The fourth electron miniband of a nonpolar GaN/AlGaN superlattice with seven layers in 9.1 nm

At zero in-plane momentum, an electron's envelope u(z) has H = −(d/dz) p (d/dz) + V, with p = (38.1/m) meV nm² for a relative mass m. These model layers repeat without end:

layer | material | d (nm) | V (meV) | m
1 | Al0.5Ga0.5N | 0.8 | 850 | 0.26
2 | GaN | 1.5 | 0 | 0.2
3 | Al0.1Ga0.9N | 1.2 | 160 | 0.21
4 | Al0.5Ga0.5N | 0.8 | 850 | 0.26
5 | GaN | 2 | 0 | 0.2
6 | Al0.5Ga0.5N | 0.8 | 850 | 0.26
7 | GaN | 2 | 0 | 0.2

Enclose miniband 4 for all Bloch vectors, in meV.

All bounds are rounded outwards (lower ones down, upper ones up). Widths, gaps and percentages come from the printed bounds.

A free (Neumann) cut lets u jump, so it can only lower the levels. A hard (Dirichlet) one forces u = 0, and can only raise them. Neither leaves any dependence on the Bloch vector. Cutting all seven interfaces leaves boxes with levels V + p(jπ/d)², from j = 0 if free and j = 1 if hard. Here p ≈ 146.54, 190.50, 181.43, 146.54, 190.50, 146.54, 190.50 and pπ²/d² ≈ 2259.8, 835.63, 1243.5, 2259.8, 470.04, 2259.8, 470.04. Rounded outwards, the free levels start 0, 0, 0, 160, 470 and the hard ones 471, 471, 836, 1404, 1881.

Cutting through the middles of layers 1, 4 and 6 leaves three wells.

between layers | lowest free levels ≥ | lowest hard levels ≤
1 and 4 | 160.6, 499.9, 984.0 | 207.6, 692.0, 1430.4
4 and 6 | 157.8, 623.5 | 240.0, 968.7
6 and 1 | 157.8, 623.5 | 240.0, 968.7

Sorted, these put miniband 4 in [499.9, 692.0] and miniband 5 above 623.5, which doesn't separate them.

Each level is certified by a count. A layer's solution with end values u and w gives ⟨H − E⟩ = a(u² + w²) − 2buw, where q = √(|E − V|/p), a = pq cot qd and b = pq/sin qd (hyperbolic if E < V). Adding these forms gives an exact Schur complement, a cyclic matrix in which neighbouring interfaces couple by −b (the last by +b if u is antiperiodic). So the levels below E number Σ ⌊qd/π⌋, over layers with E > V, plus that matrix's negative pivots (Wittrick–Williams).

By Floquet theory the bottom of miniband 4 is the fourth antiperiodic level. At E = 550, with p and q unrounded in the later columns:

layer | E − V | q | qd | a | b
1 | −300 | 1.4308 | 1.145 | 256.956 | 148.543
2 | 550 | 1.6992 | 2.549 | −480.467 | 579.330
3 | 390 | 1.4662 | 1.759 | −50.768 | 270.804
4 | −300 | 1.4308 | 1.145 | 256.956 | 148.543
5 | 550 | 1.6992 | 3.398 | 1233.025 | −1274.804
6 | −300 | 1.4308 | 1.145 | 256.956 | 148.543
7 | 550 | 1.6992 | 3.398 | 1233.025 | −1274.804

From the interface before layer 1, the diagonal is 1489.981, −223.511, −531.235, 206.188, 1489.981, 1489.981, 1489.981 and the corner entry −1274.804. These rounded entries have pivots 1490, −238, 877, 123, 1310, 249, 0.55, of the same signs as the exact ones, so the count is 2 + 1 = 3 and the bottom is above 550.

The top of miniband 4 is the fourth periodic level. At E = 571.2:

layer | E − V | q | qd | a | b
1 | −278.8 | 1.3793 | 1.103 | 252.11 | 150.68
2 | 571.2 | 1.7316 | 2.597 | −545.10 | 637.14
3 | 411.2 | 1.5055 | 1.807 | −65.62 | 280.91
4 | −278.8 | 1.3793 | 1.103 | 252.11 | 150.68
5 | 571.2 | 1.7316 | 3.463 | 990.11 | −1043.61
6 | −278.8 | 1.3793 | 1.103 | 252.11 | 150.68
7 | 571.2 | 1.7316 | 3.463 | 990.11 | −1043.61

From the interface before layer 1, the diagonal is 1242.22, −292.99, −610.72, 186.49, 1242.22, 1242.22, 1242.22 and the corner entry 1043.61. These rounded entries have pivots 1242, −311, 693, 72.7, 930, 71.0, −5.4, of the same signs as the exact ones, so the count is 2 + 2 = 4 and the top is below 571.2.

Bisecting on the same count gives the levels for each choice of cut:

cut at | bottom ≥ | top ≤ | excess over the last row's width | time
every interface | 160 | 1404 | 5796% | –
every barrier | 499.9 | 692.0 | 810% | 0.3 s
middle of layer 1 only | 533.9 | 604.4 | 234% | 52 ms on average
middle of layer 2 only | 291 | 674 | 1715% | –
middle of layer 3 only | 469 | 678 | 891% | –
middle of layer 4 only | 526.9 | 612.6 | 306% | –
middle of layer 5 only | 231 | 667 | 1966% | –
middle of layer 6 only | 549.98 | 571.20 | 0.57% | –
middle of layer 7 only | 229 | 668 | 1981% | –
no cut | 550.03 | 571.13 | – | 56 ms

The free cut in layer 4 loses about 23 at the bottom. Adding γu² just after it and subtracting γu² just before it changes nothing in the uncut crystal, but makes the bound 542.63 at γ = −64, 550.00 at γ = −130 and 451.72 at γ = −250 meV nm. These γ are chosen from the uncut crystal's edge state, as about half, once and twice its p(du/dz)/u ≈ −127 there.

With no cut, the bottom is also at most 550.04 and the top at least 571.12, so the width lies in [21.08, 21.10]. Miniband 3 ends in [228.40, 228.41], so the gap below lies in [321.62, 321.64]. Miniband 5 starts in [677.68, 677.69], so the gap above lies in [106.55, 106.57].